Charge transfer with three strictly correlated electrons on 6 sites of a simple cubic lattice

A finite lattice model has three electrons, at most two per site. The sites are A (0,0,0), B (1,0,0), C (4,0,0), D (4,0,1), E (5,0,1), F (5,1,1). The Coulomb pair energy 60/r is rounded to w = 60, 42, 35, 20, 19, 15, 15, 14, 12, 12 at squared distances r² = 1, 2, 3, 9, 10, 16, 17, 18, 26, 27. A pair on one site has w = 90. For 0 ≤ x ≤ 0.9 the mean occupations are ρ = A 0.4, B 0.4, C 0.9 − x, D 0.7, E 0.6, F x. A plan is a mixture of configurations (lists of occupied sites) with these means, and V(x) is the least mean repulsion of any plan.

The pair energies are
   A  B  C  D  E  F
A 90 60 15 15 12 12
B    90 20 19 15 14
C       90 60 42 35
D          90 60 42
E             90 60
F                90

Lower bounds. For a potential u on the sites, let c be the least of repulsion minus summed u over the 50 configurations. Averaging over a plan gives V(x) ≥ c + Σ u_i ρ_i(x), a line of slope u_F − u_C. Each u below is optimal at the stated x, and a configuration that attains c is in brackets.
1. At x = 0, u = (0, 8, 76, 93, 72, 47) has c = 90 − 169 = −79 (ACD) and Σuρ = 179.9 − 29x, so V ≥ 100.9 − 29x.
2. At x = 0.9, u = (0, 6, 54, 79, 93, 75) has c = 87 − 172 = −85 (ADE) and Σuρ = 162.1 + 21x, so V ≥ 77.1 + 21x.
3. Lines 1 and 2 cross at x ≈ 0.48, where u = (0, 7, 69, 87, 87, 68) has c = 69 − 156 = −87 (ACE) and Σuρ = 178 − x, so V ≥ 91 − x.
4. Lines 1 and 3 cross at x ≈ 0.35, where u = (0, 7, 69, 87, 66, 47) has c = 90 − 156 = −66 (ACD) and Σuρ = 165.4 − 22x, so V ≥ 99.4 − 22x.
5. Lines 2 and 3 cross at x ≈ 0.63, where u = (0, 6, 54, 72, 86, 68) has c = 69 − 140 = −71 (ACE) and Σuρ = 153 + 14x, so V ≥ 82 + 14x.
6. Lines 1 and 4 cross at x ≈ 0.21, where u = (0, 8, 70, 87, 66, 47) has c = 90 − 157 = −67 (ACD) and Σuρ = 166.7 − 23x, so V ≥ 99.7 − 23x.

Upper bounds. At both ends, and wherever the highest line changes, a plan attains it:
x = 0: 0.4 ACD + 0.3 BCE + 0.2 CDE + 0.1 BDE costs 0.4·90 + 0.3·77 + 0.2·162 + 0.1·94 = 100.9.
Lines 1 and 6, x = 1.2/6 = 0.2: 0.3 BDE + 0.2 ACD + 0.2 ACE + 0.2 CDF + 0.1 BCE costs 0.3·94 + 0.2·90 + 0.2·69 + 0.2·137 + 0.1·77 = 95.1.
Lines 6 and 4, x = 0.3: 0.3 ACE + 0.3 BDE + 0.2 CDF + 0.1 ACD + 0.1 BDF costs 0.3·69 + 0.3·94 + 0.2·137 + 0.1·90 + 0.1·75 = 92.8.
Lines 4 and 3, x = 8.4/21 = 0.4: 0.3 ACE + 0.2 BDE + 0.2 BDF + 0.2 CDF + 0.1 ADE costs 0.3·69 + 0.2·94 + 0.2·75 + 0.2·137 + 0.1·87 = 90.6.
Lines 3 and 5, x = 9/15 = 0.6: 0.4 BDF + 0.3 ADE + 0.2 CEF + 0.1 ACE costs 0.4·75 + 0.3·87 + 0.2·137 + 0.1·69 = 90.4.
Lines 5 and 2, x = 4.9/7 = 0.7: 0.3 ADE + 0.3 BDF + 0.2 CEF + 0.1 ADF + 0.1 BEF costs 0.3·87 + 0.3·75 + 0.2·137 + 0.1·69 + 0.1·89 = 91.8.
x = 0.9: 0.3 ADF + 0.3 BEF + 0.2 DEF + 0.1 ADE + 0.1 BDF costs 0.3·69 + 0.3·89 + 0.2·162 + 0.1·87 + 0.1·75 = 96.
Mixing neighbouring plans attains it in between, so V is exact throughout. Its greatest sag below its end-to-end chord is 8.12, and relative to that the largest gap was 42% with 2 lines, 12% with 3, 5.9% with 4 and 1.1% with 5.

At a kink two potentials are optimal, so their difference stops a combination of counts n from fluctuating:
x | slope | in every optimal plan
0.2 | −29 → −23 | n(ABF) = 1
0.3 | −23 → −22 | n(BC) = 1
0.4 | −22 → −1 | n(EF) = 1
0.6 | −1 → 14 | 15n(AF) + 14n(BE) = 29
0.7 | 14 → 21 | n(DEF) = 2
For any bias b between −22 and −1, V(x) − bx is least at x = 0.4.